Is the ground state in a magnetic field rotationally symmetric?

(a) A particle in the plane has H = −∇² − BL + B²r²/4 + v, with L its angular momentum, B = 2 and v = 4r + 1/r². Let E(m) be its lowest energy with L = m. Without a field the ground state has m = 0. Prove or refute that it still has.
(b) As in (a), with B = 3.
(c) As in (a), with B = 6.

Bounds are rounded outwards (lower ones down, upper ones up). Differences and percentages come from the rounded numbers as printed.

(a) For ψ = rᵐe^(imθ)f(r) with m ≥ 0, f is a radial function in 2m + 2 dimensions with V = v + B²r²/4 − mB, and E(−m) = E(m) + 2mB.

For m = 1, V = r² + 4r − 2 + 1/r². Take f = φ = r^(3/2) e^(−3r), so that f′/φ = 3/(2r) − 3. Averaging over the normalized φ², ⟨rⁿ⁺¹⟩/⟨rⁿ⟩ = (n + 7)/6, so ⟨1/r²⟩ = 6/5, ⟨1/r⟩ = 1, ⟨r⟩ = 7/6 and ⟨r²⟩ = 14/9. Then
  kinetic = ⟨9 − 9/r + 9/(4r²)⟩ = 9 − 9 + 27/10 = 27/10
  potential = ⟨r² + 4r − 2 + 1/r²⟩ = 14/9 + 14/3 − 2 + 6/5 = 244/45
and E(1) ≤ 27/10 + 244/45 = 731/90 < 8.123.

For m = 0, V = r² + 4r + 1/r². For real W(r), integrating ‖ψ′ + Wψ‖² by parts gives H = A†A + U, with A = d/dr + W and U = V + div W − W², where div W = W′ + W/r (it is enough to treat ψ that vanish near r = 0). As A†A ≥ 0, E(0) ≥ inf U, and a number lies under U if the difference can be written with no negative term. With W = kr + b + a/r, U = (1 − k²)r² + (4 − 2bk)r − 2ak − b² + 2k + (b − 2ab)/r + (1 − a²)/r², and inf U is largest near a = −1.00, b = 0.718 and k = 1.00. For W = r + 2/3 − 1/r,
  div W = 2 + 2/(3r) and W² = r² + 4r/3 − 14/9 − 4/(3r) + 1/r²
  U = 8r/3 + 32/9 + 2/r
  r(U − 49/6) = 8r²/3 − 83r/18 + 2 = (8/3)(r − 83/96)² + 23/3456 ≥ 0
so E(0) ≥ 49/6 > 8.166.

So the claim is false. Uncertified, the levels for m = 0 to 3 are 8.6431, 8.0308, 8.6569 and 9.4759. The proved E(0) − E(1) ≥ 8.166 − 8.123 = 0.043 is 7.0% of the numerical difference.

(b) For m = 1, V = 9r²/4 + 4r − 3 + 1/r². Take f = φ = r² e^(−4r), so that f′/φ = 2/r − 4. Averaging over the normalized φ², ⟨rⁿ⁺¹⟩/⟨rⁿ⟩ = (n + 8)/8, so ⟨1/r²⟩ = 32/21, ⟨1/r⟩ = 8/7, ⟨r⟩ = 1 and ⟨r²⟩ = 9/8. Then
  kinetic = ⟨16 − 16/r + 4/r²⟩ = 16 − 128/7 + 128/21 = 80/21
  potential = ⟨9r²/4 + 4r − 3 + 1/r²⟩ = 81/32 + 4 − 3 + 32/21 = 3397/672
and E(1) ≤ 80/21 + 3397/672 = 851/96 < 8.865.

For m = 0, V = 9r²/4 + 4r + 1/r². With W = br + a/r, U = (9/4 − b²)r² + 4r + 2b − 2ab + (1 − a²)/r², and inf U is largest near a = −0.653 and b = 1.50. For W = 3r/2 − 2/(3r),
  div W = 3 and W² = 9r²/4 − 2 + 4/(9r²)
  U = 4r + 5 + 5/(9r²)
  r²(U − 891/100) = 4r³ − 391r²/100 + 5/9 = 4r(r − 2/3)² + (64/45)(r − 5/8)² + r²/900 ≥ 0
so E(0) ≥ 891/100 = 8.91.

So the claim is false. Uncertified, the levels for m = 0 to 3 are 10.0033, 8.7138, 8.9979 and 9.5789. The proved E(0) − E(1) ≥ 8.91 − 8.865 = 0.045 is 3.5% of the numerical difference.

(c) For m = 2, V = 9r² + 4r − 12 + 1/r². Take f = φ = r³ e^(−6r), so that f′/φ = 3/r − 6. Averaging over the normalized φ², ⟨rⁿ⁺¹⟩/⟨rⁿ⟩ = (n + 12)/12, so ⟨1/r²⟩ = 72/55, ⟨1/r⟩ = 12/11, ⟨r⟩ = 1 and ⟨r²⟩ = 13/12. Then
  kinetic = ⟨36 − 36/r + 9/r²⟩ = 36 − 432/11 + 648/55 = 468/55
  potential = ⟨9r² + 4r − 12 + 1/r²⟩ = 39/4 + 4 − 12 + 72/55 = 673/220
and E(2) ≤ 468/55 + 673/220 = 509/44 < 11.57.

For m = 0, V = 9r² + 4r + 1/r². With W = br + a/r, U = (9 − b²)r² + 4r + 2b − 2ab + (1 − a²)/r², and inf U is largest near a = −0.839 and b = 3.00. For W = 3r − 2/(3r),
  div W = 6 and W² = 9r² − 4 + 4/(9r²)
  U = 4r + 10 + 5/(9r²)
  r²(U − 111/8) = 4r³ − 31r²/8 + 5/9 = (r − 2/3)²(4r + 13/12) + (3/8)(r − 4/9)² ≥ 0
so E(0) ≥ 111/8 > 13.87.

So the claim is false. Uncertified, the levels for m = 0 to 4 are 14.976, 11.797, 11.315, 11.445 and 11.737. The proved E(0) − E(2) ≥ 13.87 − 11.57 = 2.3 is 63% of the numerical difference.